Rydberg blockade on a 21-site patch of the kagome lattice, at detuning Δ = 0

21 atoms sit on a triangular grid of spacing 1 (dots are empty):
 .   .   1   2   .   .
   .   3   .   4   .
 5   6   7   8   9  10
  11   .  12   .  13
14  15  16  17  18  19
   .  20   .  21   .
A radius of 1.3 blockades 33 pairs. No such pair may be doubly excited. In units of half the Rabi frequency, H = −Σ σˣᵢ − Δk on the allowed configurations, where k counts excited atoms and Δ = 0. Bound the lowest energy E₀.

Bounds, including those on Hψ/ψ, ⟨k⟩ and the cliques' levels, are rounded outwards (lower ones down, upper ones up). Widths come from the printed bounds.

Keeping the blockade only inside the cliques {1,3}, {2,4}, {5,6,11}, {7,8,12}, {9,10,13}, {14}, {15,16,20}, {17,18,21}, {19} enlarges the space, which can only lower the energy. Each clique is then a superatom whose drive grows as √size, with lowest level −√3 > −1.733, −√2 > −1.415 and −√1 = −1, so E₀ ≥ −5×1.733 − 2×1.415 − 2×1 = −13.495.

Off-diagonal elements are ≤ 0, so E₀ ≥ min Hψ/ψ for any ψ > 0 (Barta). The N(k) configurations with k excitations leave at most F(k) atoms free to be excited. Take ψ = 0.65ᵏ. Then Hψ/ψ (last column) is lowest for an excited set that leaves the most free:
k | N | such a set | its free atoms | F | −k/0.65 − 0.65F ≥
0 | 1 | {} | {1…21} | 21 | −13.65
1 | 21 | {1} | {4…21} | 18 | −13.24
2 | 177 | {5,14} | {1,2,3,4,7,8,9,10,12,13,16…21} | 16 | −13.48
3 | 773 | {5,14,20} | {1,2,3,4,7,8,9,10,12,13,17,18,19,21} | 14 | −13.72
4 | 1889 | {1,4,10,19} | {5,6,7,11,12,14,15,16,17,20,21} | 11 | −13.31
5 | 2617 | {1,4,10,19,21} | {5,6,7,11,12,14,15,16,20} | 9 | −13.55
6 | 2007 | {5,10,14,19,20,21} | {1,2,3,4,7,8,12} | 7 | −13.79
7 | 807 | {1,4,5,7,10,14,19} | {16,17,20,21} | 4 | −13.37
8 | 155 | {1,4,5,7,10,14,19,20} | {17,21} | 2 | −13.61
9 | 11 | {1,4,5,7,10,14,16,19,21} | {} | 0 | −13.85
So this ψ gives E₀ ≥ −13.85. From above, ψ = 0.6ᵏ weights the rows by N×0.36ᵏ ≈ 1, 7.56, 22.9, 36.1, 31.7, 15.8, 4.37, 0.632, 0.0437, 0.00112. The unrounded weights give ⟨k⟩ ≥ 3.317, so E₀ ≤ −(2/0.6)⟨k⟩ ≤ −11.05.

Now let ψ be any function of k. Barta gives E₀ ≥ −13.53 if every ratio r(k) = ψ(k+1)/ψ(k) has F(k)r(k) ≤ 13.53 − k/r(k−1). Rounding each down:
  r(0) = 13.53/21 → 0.6442
  r(1) = (13.53 − 1/0.6442)/18 → 0.6654
  r(2) = (13.53 − 2/0.6654)/16 → 0.6577
  r(3) = (13.53 − 3/0.6577)/14 → 0.6406
  r(4) = (13.53 − 4/0.6406)/11 → 0.6623
  r(5) = (13.53 − 5/0.6623)/9 → 0.6645
  r(6) = (13.53 − 6/0.6645)/7 → 0.6429
  r(7) = (13.53 − 7/0.6429)/4 → 0.6604
  r(8) = (13.53 − 8/0.6604)/2 → 0.708
and finally 13.53 − 9/0.708 ≈ 0.82 ≥ 0. This is a tridiagonal eigenproblem with squared off-diagonals (k+1)F(k) = 21, 36, 48, 56, 55, 54, 49, 32, 18. Rayleigh's upper bound replaces F(k) by its mean (k+1)N(k+1)/N(k), giving 21, 2²×177/21 ≈ 33.7, 3²×773/177 ≈ 39.3, 4²×1889/773 ≈ 39.1, 5²×2617/1889 ≈ 34.6, 6²×2007/2617 ≈ 27.6, 7²×807/2007 ≈ 19.7, 8²×155/807 ≈ 12.3, 9²×11/155 ≈ 5.75.

Or each excited atom brings its own factor:
atoms | neighbours | factor | true occupation ≈
1, 2 | 1: {2,3} | 0.71 | 0.20
5, 10 | 5: {6,11} | 0.79 | 0.32
14, 19 | 14: {11,15} | 0.83 | 0.34
20, 21 | 20: {15,16} | 0.75 | 0.31
3, 4 | 3: {1,6,7} | 0.71 | 0.18
6, 9 | 6: {3,5,7,11} | 0.46 | 0.08
7, 8 | 7: {3,6,8,12} | 0.53 | 0.12
11, 13 | 11: {5,6,14,15} | 0.4 | 0.05
12 | 12: {7,8,16,17} | 0.66 | 0.15
15, 18 | 15: {11,14,16,20} | 0.39 | 0.05
16, 17 | 16: {12,15,17,20} | 0.53 | 0.09
Of the 8458 configurations, none is worse than the first of these three:
  {1,4,7,11,13,17,20} excited, none free: −2/0.71 − 2/0.53 − 2/0.4 − 1/0.75 ≥ −12.924
  {1,4,5,7,13,15,17} excited, none free: −2/0.71 − 1/0.79 − 2/0.53 − 1/0.4 − 1/0.39 ≥ −12.921
  {2,3,9,11,12,18,20} excited, none free: −2/0.71 − 1/0.46 − 1/0.4 − 1/0.66 − 1/0.39 − 1/0.75 ≥ −12.904
So E₀ ≥ −12.924, against −13.85 with one factor.

Barta's and Rayleigh's bounds, each optimized separately, with parameters counted after symmetry and widths relative to the 11.41 that driving provably gains:
  ψ(k), from the two tridiagonal eigenvalues (9 parameters): [−13.5285, −11.0790], 21%
  a factor per excited atom (11 parameters): [−12.8675, −11.3771], 13%
  × a function of k (19 parameters, 0.2 s): [−12.3053, −11.3825], 8.1%
  × a factor per free atom (27 parameters, 0.7 s): [−11.5570, −11.4086], 1.3%
  × pair factors at distance 2 in the blockade graph (44 parameters, 2 s): [−11.5159, −11.4089], 0.94%
  eigenvector (all 8458 configurations): [−11.4101, −11.4100]

Eigenvectors also give E₀ ≥ −10.5499 at Δ = −0.25 and −12.3776 at 0.25. By concavity in Δ, the ground state's ⟨k⟩ lies between 4(11.41 − 10.5499) = 3.4404 and 4(12.3776 − 11.41) = 3.8704.